Completing the square for H₈⁷⁺ as a tetrahedron with a larger concentric inverted tetrahedron

Nuclei 1–4 (charge 1) are 0.4 from the origin along (1,1,1), (1,−1,−1), (−1,1,−1) and (−1,−1,1); nuclei 5–8 (charge 1) are 0.6 from the origin along (−1,−1,−1), (−1,1,1), (1,−1,1) and (1,1,−1). They are held fixed. An electron in ℝ³, at distances r₁, …, r₈ from them, has H = −½Δ − 1/r₁ − … − 1/r₈ in atomic units. We bound its ground energy E from below by an inequality that holds point by point.

Bounds are rounded outwards (lower ones down, upper ones up), and the proved floor on W also leaves a small margin. Gaps, and the percentages of them closed, come from the printed numbers.

For any real vector field F, ‖∇ψ + Fψ‖² ≥ 0 shows that E is at least the infimum of W = V + ½div F − ½|F|², V being H's potential. With unit vectors uᵢ pointing away from the nuclei, div uᵢ = 2/rᵢ. So F = u₁ + u₂ + u₃ + u₄ + u₅ + u₆ + u₇ + u₈ cancels V exactly, but reaches |F| = 8 far away and proves only E ≥ −32.

The point group Td makes the sites within {1–4} and {5–8} equivalent. The distances are
site | to 1 | to 2 | to 3 | to 4 | to 5 | to 6 | to 7 | to 8
1 | 0 | 0.653 | 0.653 | 0.653 | 1 | 0.6 | 0.6 | 0.6
5 | 1 | 0.6 | 0.6 | 0.6 | 0 | 0.980 | 0.980 | 0.980

Keep those cusps but let F = Σ fᵢuᵢ weaken with tᵢ = rᵢ/(rᵢ + 0.6). Then V + ½div F = Σ [(fᵢ − Zᵢ)/rᵢ + ½uᵢ·∇fᵢ], Zᵢ being the charges. Tuning the coefficients, and then searching among round ones nearby, gives
f₁ = 1 − 2t₁ − 0.5t₁² + 0.5t₁(t₂+t₃+t₄) + t₁t₅ + t₁(t₆+t₇+t₈),
f₅ = 1 − t₅ − 3.5t₅² + 0.5t₅t₁,
and the others by symmetry. Far away every t is 1, so Σ fᵢ = 4×4 + 4×(−3) = 4 and W = −8. At some nearer points, in floating point, with W from the two rounded columns before it:
point | all tᵢ | all fᵢ | V + ½div F | ½F² | W
centroid | 0.40 0.40 0.40 0.40 0.50 0.50 0.50 0.50 | 1.16 1.16 1.16 1.16 −0.28 −0.28 −0.28 −0.28 | −10.783 | 0.000 | −10.783
midway 1–6 | 0.33 0.57 0.48 0.48 0.61 0.33 0.56 0.56 | 1.22 1.24 1.24 1.24 −0.82 0.37 −0.51 −0.51 | −8.701 | 1.818 | −10.519
midway 1–2 | 0.35 0.35 0.49 0.49 0.56 0.56 0.46 0.46 | 1.18 1.18 1.18 1.18 −0.55 −0.55 −0.07 −0.07 | −9.970 | 0.640 | −10.610
midway 5–6 | 0.53 0.53 0.37 0.37 0.45 0.45 0.59 0.59 | 1.23 1.23 1.22 1.22 −0.04 −0.04 −0.68 −0.68 | −9.002 | 1.697 | −10.699
midway 1–5 | 0.45 0.39 0.39 0.39 0.45 0.52 0.52 0.52 | 1.16 1.16 1.16 1.16 −0.07 −0.35 −0.35 −0.35 | −10.644 | 0.096 | −10.740
At a nucleus W stays finite, but can depend on the direction of approach: −9.66 ± 0.91 at 1 and −9.37 ± 0.53 at 5. The lowest value that a search finds is −10.957, at the distances 0.87, 0.87, 0.47, 0.47, 0.54, 0.54, 1.0, 1.0 from the nuclei. Points prove nothing between them, so interval arithmetic covers space, up to symmetry, with about 40000 boxes, and proves W ≥ −10.97 in all of them and beyond. Hence E ≥ −10.97.

W is concave in the coefficients, so tuning them is a convex problem. The proved floors below come from unrounded coefficients, tuned with a penalty on their size and a margin far away to spare boxes; the last column is the optimum without those, on sample points and uncertified. If ten million boxes give no proof, the penalty is raised, and the table counts only the last try. Gaps are measured from the top of −10.59726 ≤ E ≤ −10.59655, which 20 Sturmian shells give in 1.6 s.
terms in fᵢ | coefficients | E ≥ | gap/(−E) | boxes | time | optimum
tᵢ | 2 | −14.3 | 35% | 1000 | 0.2 s | −14.2
up to tᵢ² | 4 | −13.1 | 24% | 9000 | 0.3 s | −13.0
up to tᵢ⁴ | 8 | −11.57 | 9.2% | 800000 | 1.8 s | −11.40
up to tᵢ², tᵢtⱼ | 10 | −10.76 | 1.5% | 1000000 | 9.4 s | −10.73
up to tᵢ³, tᵢtⱼ | 12 | −10.623 | 0.25% | 8000000 | 57 s | −10.621
up to tᵢ⁴, tᵢtⱼ, tᵢ²tⱼ, tᵢtⱼ² | 26 | −10.615 | 0.17% | 5000000 | 38 s | −10.604

From the optimum −13.0, two more powers of tᵢ close 67% of the gap, and the products tᵢtⱼ instead close 94%. Leaving out one product and its symmetric partners lowers the optimum −10.73 to −10.89 for t₁t₆ (0.6 apart), −10.80 for t₅t₆ (0.980 apart) and −10.76 for t₁t₅ (1 apart), but widens the fourth row's optimal gap by under a fifth for t₁t₂ (0.653 apart).